The best shape of cluster for the t–Jz model on the Lieb lattice at n = 2/3

Spin-½ electrons move on an infinite two-dimensional lattice with sites A, B and C in each cell, and the operators c are projected so that no site is doubly occupied. Each cell's bonds, with the far end's cell offset in brackets, are A–B, A–C, B–A(1,0), C–A(0,1). Coordination numbers are 4 for A, and 2 for B and C.

  H = Σ_bonds [−t T_ij + Jz(Sᶻ_i Sᶻ_j − (1/4) n_i n_j)],

with T_ij = Σ_σ (c†_iσ c_jσ + h.c.), n_i = n_i↑ + n_i↓ and S_i the spin at i. Here t = 1 and Jz = 1.5. There are n = 2/3 electrons per site, or 2 per cell, with any magnetization, and e is the ground-state energy per site.

Which of these clusters of eight sites gives the highest lower bound on e? Sites are named by position, so B10 is site B of cell (1,0).
  (a) A01 B01 C01 A10 C10 A11 C11 A12
  (b) A01 B01 C01 A02 C10 A11 B11 C11
  (c) A01 B01 A10 C10 A11 B11 C11 A12
  (d) A01 B01 C01 A02 C10 A11 C11 A12
  (e) A00 B00 B01 A10 B10 C10 A11 B11
  (f) A01 B01 C01 C10 A11 B11 C11 A12
  (g) A00 B00 C00 A01 B01 C01 C10 A11
  (h) B01 B02 C10 A11 B11 C11 A12 B12
  (i) A00 B00 C00 A01 B01 A10 C10 A11

Bounds are rounded outwards (lower ones down, upper ones up), and a tiny safety margin can shift even round values. Gaps come from the printed numbers.

Averaging a ground state over the lattice's symmetries keeps its energy and gives equivalent terms equal means. The equivalent sites are B ~ C. So if a cluster operator h has the same total coefficient, for each type of term, as one cell of H − μ Σ n_i, then 3e − 2μ = ⟨h⟩, which is at least the lowest level λ of h over all sectors of particle number and Sᶻ. Each bound has its own best μ, and a cluster's means refer to a mixture of the lowest states of h with the right density. A cell has four bonds, so with the sites numbered as listed, equal weights are:
cluster | bonds | shape | weight of a bond | of a site (A, B)
(a) | 12 13 26 45 56 67 78 | tree | 4/7 | 1/4, 1/2
(b) | 12 13 26 34 56 67 68 | tree | 4/7 | 1/3, 2/5
(c) | 12 25 34 45 56 57 78 | tree | 4/7 | 1/4, 1/2
(d) | 12 13 26 34 56 67 78 | tree | 4/7 | 1/4, 1/2
(e) | 12 24 37 45 46 67 78 | tree | 4/7 | 1/3, 2/5
(f) | 12 13 25 45 56 57 78 | tree | 4/7 | 1/3, 2/5
(g) | 12 13 34 45 46 58 78 | tree | 4/7 | 1/3, 2/5
(h) | 14 27 34 45 46 67 78 | tree | 4/7 | 1/2, 1/3
(i) | 12 13 26 34 45 58 67 78 | 8-ring | 1/2 | 1/4, 1/2

Upper bounds come from trial states. Uncorrelated sites, filled at random, have energy −2/9. A Fermi sea with one fixed spin direction on each site (a net spin of 0.33 per site) gives e ≤ −0.8100. Separate strips holding 15/16 of the bonds, in matrix-product states of bond dimension 120, give e ≤ −0.8923. A gap is the distance from a lower bound to −0.8923, relative to the energy −2/9 + 0.8923 ≈ 0.6701 gained over the uncorrelated sites.

Each bound is at its best μ. N lists the particle numbers in one optimal mixture, with uncertified probabilities.
cluster | equal weights | optimized weights | gap | N | seconds
(a) | −1.1117 | −1.0436 | 23% | 5 (0.66), 6 (0.34) | 2
(b) | −1.0407 | −0.9651 | 11% | 3 (0.133), 4 (0.331), 6 (0.195), 7 (0.245), 8 (0.091), others (0.005) | 4
(c) | −1.0716 | −0.9633 | 11% | 4 (0.37), 5 (0.25), 7 (0.38) | 2
(d) | −1.0991 | −1.0478 | 23% | 5 (0.66), 6 (0.34) | 6
(e) | −1.0623 | −1.0401 | 22% | 4 (0.06), 5 (0.64), 6 (0.21), 7 (0.09) | 2
(f) | −1.0631 | −0.9641 | 11% | 3 (0.095), 4 (0.266), 5 (0.209), 6 (0.056), 7 (0.374) | 3
(g) | −1.1066 | −1.0469 | 23% | 5 (0.66), 6 (0.34) | 2
(h) | −1.0033 | −0.9651 | 11% | 3 (0.092), 4 (0.372), 5 (0.136), 6 (0.074), 7 (0.202), 8 (0.124) | 2
(i) | −1.0944 | −1.0944 | 30% | 4 (0.31), 6 (0.69) | 0.9

Cluster (c) is best after optimization, while with equal weights (h) is best. More bonds do not settle it: (i) has 8, against 7 in (c). Reweighting helps (c) most, by 0.1083.

For (c), at μ = −0.12, h is the sum over rows of the coefficient times the average of the operators.
operators | equal share | mean at equal shares (uncertified) | optimized coefficient, rounded
T_ij, total −4:
  T_12, T_34, T_78 | 3/7 | 0.83 | −0.17
  T_25, T_45, T_57 | 3/7 | 0.35 | −2.91
  T_56 | 1/7 | 0.21 | −0.92
Sᶻ_i Sᶻ_j, total 6:
  Sᶻ_1 Sᶻ_2, Sᶻ_3 Sᶻ_4, Sᶻ_7 Sᶻ_8 | 3/7 | −0.04 | 0.44
  Sᶻ_2 Sᶻ_5, Sᶻ_4 Sᶻ_5, Sᶻ_5 Sᶻ_7 | 3/7 | −0.11 | 4.26
  Sᶻ_5 Sᶻ_6 | 1/7 | −0.17 | 1.3
n_i n_j, total −1.5:
  n_1 n_2, n_3 n_4, n_7 n_8 | 3/7 | 0.15 | −0.24
  n_2 n_5, n_4 n_5, n_5 n_7 | 3/7 | 0.48 | −1.05
  n_5 n_6 | 1/7 | 0.73 | −0.21
n_i on A, total 0.12:
  n_1, n_3, n_8 | 3/4 | 0.51 | 0.17
  n_5 | 1/4 | 0.79 | −0.05
n_i on B and C, total 0.24:
  n_2, n_4, n_7 | 3/4 | 0.64 | 0.3
  n_6 | 1/4 | 0.94 | −0.06
With 0, 1, 2, … electrons the lowest levels are about 0.00, −1.91, −2.648, −2.649, −2.653, −2.650, −2.644, −2.651, −2.640. The proved minimum gives e ≥ [−2.6528 − 0.12 × 2]/3 ≥ −0.9643. A separate certificate, not shown, has less rounded coefficients, and its own minimum over all particle numbers gives −0.9633. Equal weights let ⟨T_12⟩ exceed ⟨T_56⟩ by 0.62, and the optimum brings both to about 0.44.

The gap 0.0710 of (c) splits among the terms of H by the difference of their uncertified means:
term | coefficient per site | mean in the bound | in the best trial state | part of the gap
T_ij | −4/3 | 0.44112 | 0.39658 | 0.0594
Sᶻ_i Sᶻ_j | 2 | −0.08142 | −0.07639 | 0.0101
n_i n_j | −0.5 | 0.42450 | 0.42163 | 0.0014
These approximate parts add up to 0.0709.

Two shapes can share H, each adding its own λ. Pairing (c) with (a), (b), (d), (e), (f), (g), (h) or (i) gains nothing at this precision.

Result: −0.9633 ≤ e ≤ −0.8923, a gap of 11%. The lower bound comes from the separate certificate for cluster (c). The best mean-field energy found, −0.8100, is too high by 0.0823 to 0.1533.

With Jz tripled, the optimized bounds become (a) −2.0001, (b) −2.0001, (c) −2.0001, (d) −2.0001, (e) −2.0001, (f) −2.0001, (g) −2.0001, (h) −2.0001 and (i) −2.0001, so now (a), (b), (c), (d), (e), (f), (g), (h) and (i) tie for best.